Four electrons on a sphere

Four electrons move on a continuous sphere of radius R = 0.2 bohr. In units of R and ħ²/mR², and with angular momenta l, H = Σ½lᵢ² + ΣV over six pairs, with V = 0.2/r along the chord r. E is the lowest level of symmetry ¹D°.

Bounds are rounded outwards (lower ones down, upper ones up); a tiny safety margin can shift even round values. Gaps come from the printed numbers.

Shells l = 0, 1, 2, 3, … have energies 0, 1, 3, 6, … This symmetry first occurs in the configuration sp³, and has 1, 1, 2, 3, 2, 1, 4, … multiplets at kinetic energies 3, 4, 6, 7, 8, 9, 10, … So r ≤ 2 gives E ≥ 3 + 6 × 0.1 = 3.6.

In Legendre polynomials 1/r = ΣPₖ and r = 4/3 − (4/5)P₁ − (4/21)P₂ − … By exchange symmetry and angular momentum J, that state and the first of some other symmetries have these numbers of pairs.
pair | J | ⟨1/r⟩ = ⟨P₀⟩ + ⟨P₁⟩ + … | ⟨r⟩ | ¹D° | ³D° | ³P° | ¹P°
sp, antisymmetric | 1 | 1 − 1/3 = 2/3 | 8/5 | 3/2 | 5/2 | 5/2 | 3/2
sp, symmetric | 1 | 1 + 1/3 = 4/3 | 16/15 | 3/2 | 1/2 | 1/2 | 3/2
p², antisymmetric | 1 | 1 + 0 − 1/5 = 4/5 | 48/35 | 3/2 | 3/2 | 3/2 | 3/2
p², symmetric | 0 | 1 + 0 + 2/5 = 7/5 | 44/35 | 0 | 0 | 2/3 | 2/3
p², symmetric | 2 | 1 + 0 + 1/25 = 26/25 | 232/175 | 3/2 | 3/2 | 5/6 | 5/6
For ¹D°, first order is 3 + 0.2 × (1.0000 + 2.0000 + 1.2000 + 1.5600), so E ≤ 4.153. Bazley's V ≥ Π(ΠV⁻¹Π)⁻¹Π, with Π projecting on this configuration, puts 1/⟨r⟩ for ⟨1/r⟩, giving 3 + 0.2 × (0.9375 + 1.4063 + 1.0938 + 1.1315) ≈ 3.914. The untouched levels start at 4, so E ≥ 3.913.

Projecting V + c on all products under a kinetic cut leaves the others above cut − 6c. For example 1/(V + 4.1) ≈ 0.233 − 0.00948P₁ − 0.00853P₂ − 0.00777P₃ − … Against Rayleigh–Ritz there, relative to the Coulomb shift 1.13:
cut | multiplets | c | lower | upper | gap | time
7 | 4 | 0.4 | 4.044 | 4.134 | 8.0% | 30 ms
11 | 14 | 1.1 | 4.078 | 4.130 | 4.6% | 70 ms
16 | 40 | 1.9 | 4.094 | 4.127 | 2.9% | 0.18 s
22 | 96 | 2.9 | 4.102 | 4.126 | 2.1% | 0.70 s
29 | 204 | 4.1 | 4.107 | 4.125 | 1.6% | 8.8 s (with set-up for all rows)
At the last cut c = 0 would give 4.078. Altogether 4.107 ≤ E ≤ 4.125. In the trial state's main configurations, the projected (and trial) state has weight 0.989 (0.987) in sp³, 0.008 (0.009) in s²pd and 0.003 (0.003) in p³d, and its pairs average P₁ ≈ −0.031 (−0.033), P₂ ≈ −0.047 (−0.047) and P₃ ≈ −0.002 (−0.003).

The same method encloses those other symmetries' lowest levels.
symmetry | first in | first order | lowest level | against E
³D° | sp³ | 3 + 0.2 × (1.6667 + 0.6667 + 1.2000 + 1.5600) ≈ 4.019 | [3.987, 4.002] | 0.105 to 0.138 below
³P° | sp³ | 3 + 0.2 × (1.6667 + 0.6667 + 1.2000 + 0.9333 + 0.8667) ≈ 4.067 | [4.029, 4.052] | 0.055 to 0.096 below
¹P° | sp³ | 3 + 0.2 × (1.0000 + 2.0000 + 1.2000 + 0.9333 + 0.8667) ≈ 4.200 | [4.148, 4.177] | 0.023 to 0.070 above